Low levels of a sum of two powers, bounded by tangent power laws

In the continuum in three dimensions, H = −∇² + V(r) (ħ = 1, mass ½), with V(r) = r^(5/2) + 15r. A level (n,ℓ) has n radial nodes and angular momentum ℓ. Bound (0,0), (0,1), (1,0), (0,2), (1,1), (0,3), (2,0), (0,4) and (2,1), with errors relative to each level's kinetic energy.

Bounds are rounded outwards (lower ones down, upper ones up). Errors and gaps come from the printed numbers.

Here V′ = 15 + 2.5r^(3/2) is positive, and V″ = 3.75√r. If V is a convex function of h(r), each tangent c + a h lies below V and bounds every level from below, by min–max. Concavity gives upper bounds. Any contact radius t is valid. The tables round the best t, and give the tangent's a and c, the level in the potential a h, and the bound that results. Errors are measured from the middle of the node count's intervals, in the last table.

For h = −1/r, rV″ + 2V′ = 30 + 8.75r^(3/2) is positive, so V is convex in h. Then a = 15t² + 2.5t^(7/2) and c = 30t + 3.5t^(5/2). The Coulomb levels give E ≥ c − 0.25a²/N², with N = n + ℓ + 1. This is best where t³V′ = 15t³ + 2.5t^(9/2) equals 2N².
level | N | t | a | c | level of a h | lower | error
(0,0) | 1 | 0.5 | 3.971 | 15.619 | −3.942 | 11.67 | 58%
(0,1) | 2 | 0.78 | 10.174 | 25.281 | −6.469 | 18.81 | 34%
(1,0) | 2 | 0.78 | 10.174 | 25.281 | −6.469 | 18.81 | 80%
(0,2) | 3 | 1.01 | 17.89 | 33.888 | −8.890 | 24.99 | 24%
(1,1) | 3 | 1.01 | 17.89 | 33.888 | −8.890 | 24.9 | 61%
(0,3) | 4 | 1.2 | 26.33 | 41.52 | −10.83 | 30.6 | 19%
(2,0) | 3 | 1.01 | 17.89 | 33.888 | −8.890 | 24.9 | 87%
(0,4) | 5 | 1.38 | 36.284 | 49.23 | −13.17 | 36.0 | 16%
(2,1) | 4 | 1.2 | 26.33 | 41.52 | −10.83 | 30.6 | 72%

For h = r, V″ = 3.75√r is positive, so V is convex in h. Then a = 15 + 2.5t^(3/2) and c = −1.5t^(5/2). By scaling, E ≥ c + ε a^(2/3), where ε is a node-count bound for −∇² + r.
level | ε | t | a | c | level of a h | lower | error
(0,0) | 2.3381 | 0.62 | 16.220 | −0.454 | 14.982 | 14.52 | 2.4%
(0,1) | 3.3612 | 0.87 | 17.029 | −1.059 | 22.248 | 21.18 | 2.2%
(1,0) | 4.0879 | 1.05 | 17.6898 | −1.695 | 27.753 | 26.05 | 4.3%
(0,2) | 4.2481 | 1.08 | 17.806 | −1.818 | 28.967 | 27.14 | 2.0%
(1,1) | 4.8844 | 1.23 | 18.410 | −2.517 | 34.055 | 31.53 | 4.4%
(0,3) | 5.0509 | 1.27 | 18.578 | −2.726 | 35.430 | 32.70 | 1.8%
(2,0) | 5.5205 | 1.38 | 19.053 | −3.356 | 39.381 | 36.02 | 5.8%
(0,4) | 5.7944 | 1.44 | 19.320 | −3.732 | 41.720 | 37.98 | 1.8%
(2,1) | 6.2076 | 1.53 | 19.731 | −4.343 | 45.327 | 40.98 | 6.0%

For h = r³, rV″ − 2V′ = −30 − 1.25r^(3/2) is negative, so V is concave in h. Then a = 5/t² + 5/(6√t) and c = 10t + t^(5/2)/6. By scaling, E ≤ c + ε a^(2/5), where ε is a node-count bound for −∇² + r³.
level | ε | t | a | c | level of a h | upper | error
(0,0) | 3.4506 | 0.68 | 11.824 | 6.864 | 9.268 | 16.14 | 29%
(0,1) | 6.1919 | 0.92 | 6.7762 | 9.335 | 13.311 | 22.65 | 17%
(1,0) | 9.5221 | 1.15 | 4.5578 | 11.736 | 17.468 | 29.21 | 29%
(0,2) | 9.1491 | 1.13 | 4.69967 | 11.526 | 16.990 | 28.52 | 12%
(1,1) | 12.759 | 1.34 | 3.504 | 13.75 | 21.07 | 34.9 | 24%
(0,3) | 12.274 | 1.31 | 3.642 | 13.43 | 20.58 | 34.1 | 9.8%
(2,0) | 16.37 | 1.52 | 2.840 | 15.67 | 24.85 | 40.6 | 28%
(0,4) | 15.536 | 1.48 | 2.968 | 15.24 | 24.01 | 39.3 | 7.6%
(2,1) | 19.918 | 1.67 | 2.438 | 17.30 | 28.45 | 45.8 | 24%

A validated node count gives the true levels. They are shown with the gap between the best bounds above, the uncertified kinetic energy and mean radius, and the local power 1 + rV″/V′ there:
level | E between | envelope gap | ⟨T⟩ | ⟨r⟩ | power
(0,0) | 14.641 and 14.642 | 32% | 5.08 | 0.611 | 1.11
(0,1) | 21.345 and 21.346 | 19% | 7.54 | 0.864 | 1.18
(1,0) | 26.457 and 26.458 | 33% | 9.55 | 1.03 | 1.22
(0,2) | 27.339 and 27.340 | 14% | 9.81 | 1.08 | 1.24
(1,1) | 32.049 and 32.050 | 29% | 11.7 | 1.21 | 1.27
(0,3) | 32.921 and 32.922 | 12% | 12.0 | 1.26 | 1.29
(2,0) | 36.813 and 36.814 | 33% | 13.7 | 1.35 | 1.31
(0,4) | 38.229 and 38.230 | 9.4% | 14.1 | 1.43 | 1.33
(2,1) | 41.929 and 41.930 | 31% | 15.8 | 1.50 | 1.35

Of the eight steps between these levels in order of energy, the envelopes prove (0,0) < (0,1), (0,1) < (1,0), (0,2) < (1,1), (0,3) < (2,0) and (0,4) < (2,1). Convexity in −1/r itself (Baumgartner–Grosse–Martin) puts (1,0) above (0,1), (1,1) above (0,2) and (2,0) above (1,1), in fact by 5.1, 4.7 and 4.8.